Shifting the density of four strictly correlated atoms on 7 sites of a square lattice

A finite lattice model has four atoms, at most one per site. The sites are A (2,0), B (0,1), C (1,1), D (2,1), E (3,1), F (2,2), G (2,3):

      A
  B C D E
      F
      G

The soft-core pair energy 200/(1 + r⁶/64) is rounded to w = 197, 178, 100, 68, 22, 16 at squared distances r² = 1, 2, 4, 5, 8, 9. For 0 ≤ x ≤ 0.8 the mean occupations are ρ = A 0.1 + x, B 0.3, C 1 − x, D 0.6, E 0.2 + x, F 1 − x, G 0.8. A plan is a mixture of configurations (lists of occupied sites) with these means, and V(x) is the least mean repulsion of any plan.

The pair energies are
   B   C   D   E   F   G
A 68 178 197 178 100  16
B    197 100  16  68  22
C        197 100 178  68
D            197 197 100
E                178  68
F                    197

Lower bounds. For a potential u on the sites, let c be the least of repulsion minus summed u over the 35 configurations. Averaging over a plan gives V(x) ≥ c + Σ u_i ρ_i(x), a line of slope u_A + u_E − u_C − u_F. Each u below is optimal at the stated x, and a configuration that attains c is in brackets.
1. At x = 0, u = (7, 0, 266, 207, 7, 266, 0) has c = 471 − 273 = 198 (ABFG) and Σuρ = 658.3 − 518x, so V ≥ 856.3 − 518x.
2. At x = 0.8, u = (266, 0, 240, 388, 266, 317, 77) has c = 730 − 971 = −241 (ABDF) and Σuρ = 931.2 − 25x, so V ≥ 690.2 − 25x.
3. Lines 1 and 2 cross at x ≈ 0.34, where u = (136, 0, 266, 336, 162, 369, 77) has c = 730 − 841 = −111 (ABDF) and Σuρ = 944.2 − 337x, so V ≥ 833.2 − 337x.
4. Lines 1 and 3 cross at x ≈ 0.13, where u = (85, 0, 266, 285, 111, 318, 26) has c = 730 − 688 = 42 (ABDF) and Σuρ = 806.5 − 388x, so V ≥ 848.5 − 388x.
5. Lines 2 and 3 cross at x ≈ 0.46, where u = (214, 0, 266, 336, 214, 343, 77) has c = 730 − 893 = −163 (ABDF) and Σuρ = 936.4 − 181x, so V ≥ 773.4 − 181x.
6. Lines 1 and 4 cross at x = 0.06, where u = (59, 0, 266, 259, 59, 266, 0) has c = 730 − 584 = 146 (ABDF) and Σuρ = 705.1 − 414x, so V ≥ 851.1 − 414x.
7. Lines 3 and 5 cross at x ≈ 0.38, where u = (188, 0, 266, 336, 214, 369, 77) has c = 730 − 893 = −163 (ABDF) and Σuρ = 959.8 − 233x, so V ≥ 796.8 − 233x.
8. Lines 2 and 5 cross at x ≈ 0.53, where u = (214, 0, 240, 336, 214, 317, 77) has c = 730 − 867 = −137 (ABDF) and Σuρ = 884.4 − 129x, so V ≥ 747.4 − 129x.

Upper bounds. At both ends, and wherever the highest line changes, a plan attains it:
x = 0: 0.6 CDFG + 0.2 BCEF + 0.1 ACFG + 0.1 BCFG costs 0.6·937 + 0.2·737 + 0.1·737 + 0.1·730 = 856.3.
Lines 1 and 6, x = 5.2/104 = 0.05: 0.6 CDFG + 0.2 BCEF + 0.1 ACFG + 0.05 ABFG + 0.05 BCEG costs 0.6·937 + 0.2·737 + 0.1·737 + 0.05·471 + 0.05·471 = 830.4.
Lines 6 and 4, x = 2.6/26 = 0.1: 0.5 CDFG + 0.2 BCEF + 0.1 ABFG + 0.1 ACFG + 0.1 CDEG costs 0.5·937 + 0.2·737 + 0.1·471 + 0.1·737 + 0.1·730 = 809.7.
Lines 4 and 3, x = 15.3/51 = 0.3: 0.3 ACFG + 0.3 CDEG + 0.2 BDEF + 0.1 ABFG + 0.1 CDFG costs 0.3·737 + 0.3·730 + 0.2·756 + 0.1·471 + 0.1·937 = 732.1.
Lines 3 and 7, x = 36.4/104 = 0.35: 0.35 CDEG + 0.3 ACFG + 0.2 BDEF + 0.1 ABFG + 0.05 ADFG costs 0.35·730 + 0.3·737 + 0.2·756 + 0.1·471 + 0.05·807 = 715.25.
Lines 7 and 5, x = 23.4/52 = 0.45: 0.45 CDEG + 0.2 ABEF + 0.15 ADFG + 0.1 ABFG + 0.1 ACFG costs 0.45·730 + 0.2·608 + 0.15·807 + 0.1·471 + 0.1·737 = 691.95.
Lines 5 and 8, x = 26/52 = 0.5: 0.4 CDEG + 0.2 ABEF + 0.2 ADFG + 0.1 ABFG + 0.1 ACEG costs 0.4·730 + 0.2·608 + 0.2·807 + 0.1·471 + 0.1·608 = 682.9.
Lines 8 and 2, x = 57.2/104 = 0.55: 0.35 CDEG + 0.25 ADFG + 0.2 ABEF + 0.1 ABEG + 0.1 ACEG costs 0.35·730 + 0.25·807 + 0.2·608 + 0.1·368 + 0.1·608 = 676.45.
x = 0.8: 0.5 ADEG + 0.2 ABEF + 0.1 ABEG + 0.1 ACEG + 0.1 CDEG costs 0.5·756 + 0.2·608 + 0.1·368 + 0.1·608 + 0.1·730 = 670.2.
Mixing neighbouring plans attains it in between, so V is exact throughout. Its greatest sag below its end-to-end chord is 59.67, and relative to that the largest gap was 63% with 2 lines, 20% with 3 or 4, 5.8% with 5 or 6 and 2.9% with 7.

At a kink two potentials are optimal, so their difference stops a combination of counts n from fluctuating:
x | slope | in every optimal plan
0.05 | −518 → −414 | n(ADE) = 1
0.1 | −414 → −388 | n(EF) − n(BC) = 0
0.3 | −388 → −337 | n(BC) = 1
0.35 | −337 → −233 | n(AE) = 1
0.45 | −233 → −181 | n(A) − n(F) = 0
0.5 | −181 → −129 | n(CF) = 1
0.55 | −129 → −25 | n(ADE) = 2
For any bias b between −518 and −414, V(x) − bx is least at x = 0.05.